A Delsarte–Yudin test of the harmonic frame {0, 1, 2, 4, 5, 6} modulo 8 as a ground state of −r on ℂP⁵

N = 8 pure states of a system with 6 levels act as classical particles. Unit vectors x and y have the distance r = √(1 − |⟨x,y⟩|²). The energy E sums −r over all 28 pairs, and E₀ is its minimum. The candidate is the states with amplitudes ω^(ja)/√6, where ω = exp(2πi/8), a runs over 0, 1, 2, 4, 5, 6, and j = 0, …, 7.

Bounds are rounded outwards (lower ones down, upper ones up). Unlike other decimals, differences from a bound (also as percentages) use its printed value.

Among the a, the differences 1, 2, …, 4 modulo 8 occur 4, 4, 4, 6 times. So |Σ ω^(ja)|² = 0, 4, 0, 4 for j = 1, …, 4, and dividing by 36 gives the squared overlaps.

With t = |⟨x,y⟩|², a pair has f(t) = −(1 − t)^(1/2). The zonal polynomials of ℂP⁵ are P₁ = (6t − 1)/5, P₂ = (28t² − 14t + 1)/15, P₃ = (120t³ − 108t² + 24t − 1)/35, … Decimals are calculated from unrounded values, and then rounded.
t | partners n | f | P₁ | P₂ | P₃
0 | 4 | −1 | −1/5 | 1/15 | −1/35
1/9 | 3 | −0.942809 | −1/15 | −17/1215 | 121/8505
So E/N = ½ Σ n f = −3.414214. The candidate's structure factors S_k = 1 + Σ n P_k are S₁ = 0, S₂ = 496/405, S₃ = 376/405, so it's a 1-design. Any configuration's S_k are sums of squares, and for h = Σ c_k P_k,
2E/N = 8c₀ − h(1) + Σ n (f − h) + Σ_(k≥1) c_k S_k.
A bound needs h ≤ f and c₁, c₂, … ≥ 0.

Interpolating f at its own 0, 1/9, 1/9 gives Newton coefficients −1, 0.5147186, 0.1405031, and h = −0.9101248 + 0.4744656 P₁ + 0.07526954 P₂. It proves E₀/N ≥ −3.46031, and misses the candidate by (c₂S₂)/2 ≈ 0.0461.

With S₁ = 0 the 7 partners have the mean t = 1/21, so Jensen's inequality suggests a tangent there. At t = 1/21, f = −0.9759001 and f′ = 0.5123475, so the tangent is h = −0.9149063 + 0.4269563 P₁. The slack f − h = (t − 1/21)² f⁽²⁾(ξ)/2 is nonnegative, like every derivative of f. Hence E₀/N ≥ (8c₀ − h(1))/2 ≈ (8 × (−0.9149063) − (−0.48795))/2, and
−3.41566 ≤ E₀/N ≤ −3.41421.

These bounds differ by 0.00145, which is 0.63% of the 0.232 saved over random positions. Of the slack, 41.4% comes from t = 0 and 58.6% from t = 1/9. The candidate is not a ground state: numerical descent reaches a verified E/N ≤ −3.41535, which is below the candidate's E/N by 0.00114, or 79% of the gap. So −3.41566 ≤ E₀/N ≤ −3.41535.